Quantum Max Cut on a graph with 13 vertices and 26 edges, with weights

On 13 qubits, hᵢⱼ = (1 − SWAPᵢⱼ)/2 projects on a singlet. Bound the top eigenvalue λ of Σ w hᵢⱼ over the 26 edges:
w = 3 on 5–8, 7–8, 8–9, 8–13
w = 2 on 1–7, 2–9, 3–7, 4–9, 5–6, 5–11, 10–13, 12–13
w = 1 on 1–2, 1–13, 2–3, 2–13, 3–4, 3–5, 4–5, 6–7, 6–12, 7–12, 9–10, 9–11, 10–11, 11–12

Bounds are rounded outwards (lower ones down, upper ones up). Percentages come from the printed bounds, and the share of λ that the matching achieves is rounded down.

Any state's score bounds λ from below. A maximum cut, {1,2,3,4,6,8,10,11,12} | {5,7,9,13}, misses 1–2, 2–3, 3–4, 6–12, 10–11, 11–12, and scores 36/2 as a product state. Singlets on the matching 1–2, 4–9, 5–11, 6–12, 7–8, 10–13 leave 1/4 on the other edges, and score 11 + 31/4 = 18.75.

From above, a star of d edges has Σh ≤ (d+1)/2, so the positive parts of 2⟨h⟩ − 1 form a fractional matching. Its dual, yᵢ + yⱼ ≥ w with y = 3/2 on {5,7,8,9,13} and 1/2 on {1,2,3,4,6,10,11,12}, gives λ ≤ (42 + 11.5)/2 = 26.75.

Squares of Hermitian operators are nonnegative, and expand by h² = h and {hᵢⱼ, hᵢₖ} = (hᵢⱼ + hᵢₖ − hⱼₖ)/2. Images are under the 4 symmetries generated by (1 4)(2 3)(5 13)(6 10)(7 9)(11 12) and (1 6 4 10)(2 12 3 11)(5 9 13 7).
  (2 − (h₁,₂ + h₂,₃ + h₂,₉))² = 4 − 2(h₁,₂ + h₂,₃ + h₂,₉) − 0.5(h₁,₃ + h₁,₉ + h₃,₉), weight 21, 4 images
  (3 − (h₁,₇ + h₃,₇ + h₆,₇ + h₇,₈ + h₇,₁₂))² = 9 − 3(h₁,₇ + h₃,₇ + h₆,₇ + h₇,₈ + h₇,₁₂) − 0.5(h₁,₃ + h₁,₆ + h₁,₈ + h₁,₁₂ + h₃,₆ + h₃,₈ + h₃,₁₂ + h₆,₈ + h₆,₁₂ + h₈,₁₂), weight 3, 4 images
  (10 − 6h₁,₇ − 4(h₃,₇ + h₇,₈) − (h₆,₇ + h₇,₁₂))² = 100 − 54h₁,₇ − 40(h₃,₇ + h₇,₈) − 11.5(h₆,₇ + h₇,₁₂) − 12(h₁,₃ + h₁,₈) − 3(h₁,₆ + h₁,₁₂) − 2(h₃,₆ + h₃,₁₂ + h₆,₈ + h₈,₁₂) − 8h₃,₈ − 0.5h₆,₁₂, weight 3, 4 images
  (5 − 2(h₅,₈ + h₇,₈ + h₈,₉ + h₈,₁₃))² = 25 − 10(h₅,₈ + h₇,₈ + h₈,₉ + h₈,₁₃) − 2(h₅,₇ + h₅,₉ + h₅,₁₃ + h₇,₉ + h₇,₁₃ + h₉,₁₃), weight 13
  (3 − 2(h₁,₂ + h₁,₁₃ + h₂,₁₃))² = 9 − 6(h₁,₂ + h₁,₁₃ + h₂,₁₃), weight 7, 4 images
The weighted sum is ≥ 0, with constant 4×21×4 + 4×3×9 + 4×3×100 + 13×25 + 4×7×9 = 2221. Dropping non-edges, each coefficient of −h should reach 86w:
  1–2, 3–4, 6–12, 10–11: 21×2 + 2×3×0.5 + 7×6 = 87
  1–7, 4–9, 5–6, 10–13: 3×3 + 3×54 = 171, short by 1 each
  1–13, 4–5, 6–7, 9–10: 3×3 + 3×11.5 + 7×6 = 85.5, short by 0.5 each
  2–3, 11–12: 2×21×2 = 84, short by 2 each
  2–9, 3–7, 5–11, 12–13: 21×2 + 3×3 + 3×40 = 171, short by 1 each
  2–13, 3–5, 7–12, 9–11: 3×3 + 3×11.5 + 7×6 = 85.5, short by 0.5 each
  5–8, 7–8, 8–9, 8–13: 3×3 + 3×40 + 13×10 = 259
Since h ≤ 1, λ ≤ (2221 + 16)/86 < 26.0117.

Diagonalization certifies 23.1101 ≤ λ ≤ 23.1102. Measured from the lower end, the stars are 16% off and these squares 13%. At level k of a hierarchy, a semidefinite program finds the best sum of squares of degree-k polynomials in Paulis or swaps:
  Pauli level 1 (21 moments): λ ≤ 34.2689, 48% off
  swap level 1 (570 moments, 0.2 s): λ ≤ 23.8089, 3.0% off
  Pauli level 2 (570 moments, 0.6 s): λ ≤ 23.4878, 1.6% off

Uncertified ⟨h⟩ at swap level 1 (in brackets, the top eigenstate), for one edge of each symmetry class: 0.62 (0.53) on 1–2, 0.70 (0.73) on 1–7, 0.39 (0.39) on 1–13, 0.67 (0.73) on 2–3, 0.57 (0.54) on 2–9, 0.34 (0.32) on 2–13, 0.58 (0.55) on 5–8. The relaxation puts 24.107 on the 78 pairs within {1…13}, where a total spin ≥ 1/2 allows (13 − 1)(13 + 3)/8 = 24. That constraint alone gives 23.8017, closing 1% of the gap.

Total spin 13/2 scores 0. For each lower total spin S, the top eigenvalue, and its bound from swap level 1 with ⟨hS²⟩ = S(S+1)⟨h⟩ imposed:
  S = 11/2, irrep [12,1], dimension 13 − 1 = 12: x/2 ≈ 8.598, where x² − 24x + 117 = 0; bound 8.599
  S = 9/2, irrep [11,2], dimension 78 − 13 = 65: 13.643; bound 14.052
  S = 7/2, irrep [10,3], dimension 286 − 78 = 208: 18.070; bound 18.695
  S = 5/2, irrep [9,4], dimension 715 − 286 = 429: 21.786; bound 22.055
  S = 3/2, irrep [8,5], dimension 1287 − 715 = 572: 22.387; bound 23.274
  S = 1/2, irrep [7,6], dimension 1716 − 1287 = 429: 23.110; bound 23.787
Only S = 1/2 and 3/2 have bounds reaching λ.

By the printed squares alone, the matching achieves 18.75/26.0117 ≥ 72.0% of λ. With an integral matching the star formula would read (42 + 11)/2 = 26.5, and the squares prove that too.